Ground-state bootstrap of an anharmonic well in a magnetic field

A spinless particle of unit mass and charge moves in ℝ², with ħ = 1, in a uniform field B = 1 across the plane. H = ½(p − A)² + V, with A = ½B(−y, x) and
  V = x² + 0.25y⁴ + 0.25x²y².
Bound the ground energy E₀ on both sides.

Bounds, including those on trial energies, are rounded outwards (lower ones down, upper ones up). Widths and growth factors come from the printed numbers, and keep two significant digits.

Expanded,
  H = 0.5p_x² + 0.5p_y² − 0.5xp_y + 0.5yp_x + 0.25x²y² + 0.25y⁴ + 1.125x² + 0.125y².
Means are averaged over the symmetries (x, y) → (−x, −y); y → −y with complex conjugation. The equations of motion are
  i[H, x] = p_x + 0.5y
  i[H, y] = p_y − 0.5x
  i[H, p_x] = 0.5p_y − 0.5xy² − 2.25x
  i[H, p_y] = −0.5p_x − 0.5x²y − y³ − 0.25y
and stationarity gives
  O = xy: ⟨xp_y⟩ + ⟨yp_x⟩ − 0.5⟨x²⟩ + 0.5⟨y²⟩ = 0
  O = xp_x: ⟨p_x²⟩ + 0.5⟨xp_y⟩ + 0.5⟨yp_x⟩ − 0.5⟨x²y²⟩ − 2.25⟨x²⟩ = 0
  O = yp_y: ⟨p_y²⟩ − 0.5⟨xp_y⟩ − 0.5⟨yp_x⟩ − 0.5⟨x²y²⟩ − ⟨y⁴⟩ − 0.25⟨y²⟩ = 0
No operator lowers the ground energy, so ⟨O†[H, O]⟩ ≥ 0:
  O = x − iy: −⟨xp_y⟩ + ⟨yp_x⟩ + 0.5⟨x²⟩ + 0.5⟨y²⟩ + 1 ≥ 0
  O = p_x + ip_y: −0.5⟨p_x²⟩ − 0.5⟨p_y²⟩ − 0.5⟨x²yp_x⟩ + 0.5⟨xy²p_y⟩ − ⟨y³p_x⟩ + 2.25⟨xp_y⟩ − 0.25⟨yp_x⟩ + 0.25⟨x²⟩ + 1.75⟨y²⟩ + 1.25 ≥ 0
  O = p_x − ip_y: 0.5⟨p_x²⟩ + 0.5⟨p_y²⟩ + 0.5⟨x²yp_x⟩ − 0.5⟨xy²p_y⟩ + ⟨y³p_x⟩ − 2.25⟨xp_y⟩ + 0.25⟨yp_x⟩ + 0.25⟨x²⟩ + 1.75⟨y²⟩ + 1.25 ≥ 0
  O = p_x − ix: −⟨p_x²⟩ + 0.5⟨xp_y⟩ − 0.5⟨yp_x⟩ − 0.5⟨x²y²⟩ − 2.25⟨x²⟩ + 0.25⟨y²⟩ + 1.625 ≥ 0
  O = p_y − iy: −⟨p_y²⟩ + 0.5⟨xp_y⟩ − 0.5⟨yp_x⟩ − 0.5⟨x²y²⟩ − ⟨y⁴⟩ + 0.25⟨x²⟩ + 1.25⟨y²⟩ + 0.625 ≥ 0
Products of x and p are Weyl-ordered.

The lowest Landau level and V ≥ 0 give E₀ ≥ 0.5. With mixed moments, H equals 1.1 + 0.25x²y² + Σ v†Gv, where the positive pivots of G's Gaussian elimination show that it is a sum of squares:
  v = (y², 1), G = [0.25, −0.148; −0.148, 0.099], pivots ≈ 0.25, 0.011
    v†Gv = 0.25y⁴ − 0.296y² + 0.099
  v = (p_y, ip_x, iy, x), G = [0.5, −0.208, −0.453, −0.25; −0.208, 0.5, 0.25, 0.746; −0.453, 0.25, 0.421, 0.322; −0.25, 0.746, 0.322, 1.125], pivots ≈ 0.50, 0.41, 0.0014, 0.0032
    v†Gv = 0.5p_x² + 0.5p_y² − 0.5xp_y + 0.5yp_x + 1.125x² + 0.421y² − 1.199
So E₀ ≥ 1.1.

By themselves, squares O†O with O above weight 2 add nothing, since their leading terms can't cancel. They count in the rows that impose both ⟨O†O⟩ ≥ 0 and ⟨O†[H, O]⟩ ≥ 0. The weights are 1 for x and y and 2 for each momentum. The table has the least and greatest ⟨H⟩ that the constraints allow, for all O up to a weight, from exactly checked semidefinite duals. The width between them is relative to E₀ − min V ≈ 1.26.

constraints | free moments | lower | upper | width | seconds
squares only | 9 | 1.11 | none | — | 0.03
both, weight 2 | 7 | 1.11 | 1.51 | 0.32 | 0.06
both, weight 3 | 15 | 1.25668 | 1.2627 | 0.0048 | 0.1
both, weight 4 | 24 | 1.2574738 | 1.257489 | 1.2×10⁻⁵ | 0.2
both, weight 5 | 39 | 1.25747598 | 1.25747600 | 1.6×10⁻⁸ | 0.9

A trial state with 46 oscillator states a mode gives E₀ ≤ 1.25747599. With constraints left out at weight 3, each bound's distance from the opposite end of the best interval, [1.25747598, 1.25747599], grows by the factor in brackets:

restriction | lower | upper
momenta appear in no product | 1.2545 (×3.7) | 1.43 (×33)
no O above weight 2 mixes variables | 1.238 (×24) | 1.287 (×5.7)
⟨O†[H, O]⟩ ≥ 0 only to weight 2, stationarity kept | 1.11 (×190) | 1.51 (×48)
⟨O†O⟩ only to weight 2 | 1.159 (×120) | 1.47 (×41)

With ⟨H⟩ at most the trial state's energy, the constraints bound other means, beside uncertified values.

mean of | certified at weight 3 | an optimum with squares only
L = xp_y − yp_x | [0.0070, 0.0085] | 0.040
x² + y² | [0.7292, 0.7332] | 0.91
x² − y² | [−0.1040, −0.0992] | −0.27
(x² + y²)² | [1.0215, 1.0250] | not fixed

The trial states (x + iy)ᵐ exp(−(x² + y²)/4v) have energies
  m = 0: 0.25/v + 1.25v + v² ≤ 1.275 at v = 0.36
  m = 1: 0.5/v − 0.5 + 2.5v + 3v² ≤ 2.167 at v = 0.33
At B = 0, weight 3 and a trial state put the ground energy in [1.1644, 1.1655], so the diamagnetic shift is in [0.09197, 0.09308]. In other fields, at weight 3:

B | E₀ | ⟨xp_y − yp_x⟩
0.5 | [1.1880, 1.1980] | [0.0026, 0.0061]
1.5 | [1.3649, 1.3685] | [0.0098, 0.0141]
2 | [1.5057, 1.5080] | [0.0148, 0.0191]